3 to 7 fermions held together by a Gaussian well in one dimension

N identical fermions move in the one-dimensional continuum at zero total momentum, with H = Σpᵢ²/2m + Σv(rᵢⱼ) over all pairs and v(r) = −20 exp(−r²). Units are ħ = m = 1. All have the same spin. Bound the bottom E of the spectrum for N = 3, 5 and 7.

Bounds are rounded outwards (lower ones down, upper ones up), with each boson energy in the summary rounded up. Gaps come from the printed numbers.

Pairs. At zero total momentum H is the sum over pairs of ap² + v with a = 2/N (Hall–Post), so an even pair is above that operator's lowest even level, and an odd pair above its lowest odd one (0 if there is none). Here every pair is odd.
Stars. H is also half the sum, over each choice of a central particle, of the others moving independently around it in ap² + v with a = 1/(N − 1) (Lévy-Leblond). They must fill its levels by Pauli's rule. Let Fₙ be the sum of the lowest n, and F′ₙ the same for particles that must vanish at the centre, which see each odd level twice. A spin state with n particles then contributes [(N − n)Fₙ + nF′ₙ₋₁]/2.
Upper bounds come from determinants of oscillator orbitals, the lowest being exp(−r²/2s). With Q quanta, their internal kinetic energy is (Q + (1/2)(N − 1))/2s, and their potential energy is a sum of Talmi integrals Iₖ, the means of v in the densities r²ᵏ exp(−r²/2s). As v is concave in r², any tangent α + λr² lies above it, and that solvable problem bounds E from the same side (envelope theory).

N = 3. At a = 2/3 the even and odd levels are at least −16.60 and −10.35. So E ≥ 3 × (−10.35) ≥ −31.05. At a = 1/2 the lowest states are at or above −17.03, −11.49 and −6.81, so E ≥ 1.5 F′₂ = 1.5 × (−22.98) ≥ −34.47. The determinant has Q = 3 and ⟨H⟩ = 2/s + (27/8)I₁ − (9/4)I₂ + (15/8)I₃. At s = 0.141, I₀, I₁, … ≈ −17.6639, −13.7784, −10.7476, −8.38343, so ⟨H⟩ ≈ 14.184 − 38.039 and E ≤ −23.85. The tangent at r = 0.677 has α ≈ −18.443 and λ ≈ 12.647, so E ≤ 3α + 4√(6λ) ≤ −20.48.

N = 5. At a = 2/5 the even and odd levels are at least −17.33 and −12.29. So E ≥ 10 × (−12.29) ≥ −122.9. At a = 1/4 the lowest states are at or above −17.86, −13.78, −10.10, −6.87 and −4.12, so E ≥ 2.5 F′₄ = 2.5 × (−41.30) ≥ −103.3. The determinant has Q = 10 and ⟨H⟩ = 6/s + ⟨V⟩. At s = 0.129, ⟨H⟩ ≈ 46.51 − 115.16 and E ≤ −68.6. The tangent at r = 0.75 has α ≈ −17.81 and λ ≈ 11.40, so E ≤ 10α + 12√(10λ) ≤ −49.9.

N = 7. At a = 2/7 the even and odd levels are at least −17.72 and −13.38. So E ≥ 21 × (−13.38) ≥ −281.0. At a = 1/6 the lowest states are at or above −18.24, −14.85, −11.72, −8.88, −6.34, −4.13 and −2.30, so E ≥ 3.5 F′₆ = 3.5 × (−55.72) ≥ −195.1. The determinant has Q = 21 and ⟨H⟩ = 12/s + ⟨V⟩. At s = 0.127, ⟨H⟩ ≈ 94.49 − 220.06 and E ≤ −125.5. The tangent at r = 0.817 has α ≈ −17.11 and λ ≈ 10.26, so E ≤ 21α + 24√(14λ) ≤ −71.6.

Summary. The first bound puts every pair in the even level. The gap is between the best lower bound and the upper one, relative to the size of the lower bound.
N | no Pauli rule | parity | stars | upper bound | gap
3 | −49.80 | −31.05 | −34.47 | −23.85 | 23% (parity)
5 | −173.3 | −122.9 | −103.3 | −68.6 | 34% (stars)
7 | −372.2 | −281.0 | −195.1 | −125.5 | 36% (stars)
Subtracting the energy of a Gaussian state of as many bosons proves that antisymmetry costs at least −31.05 + 49.78 = 18.73 for N = 3, −103.3 + 173.1 = 69.8 for N = 5 and −195.1 + 372.0 = 176.9 for N = 7.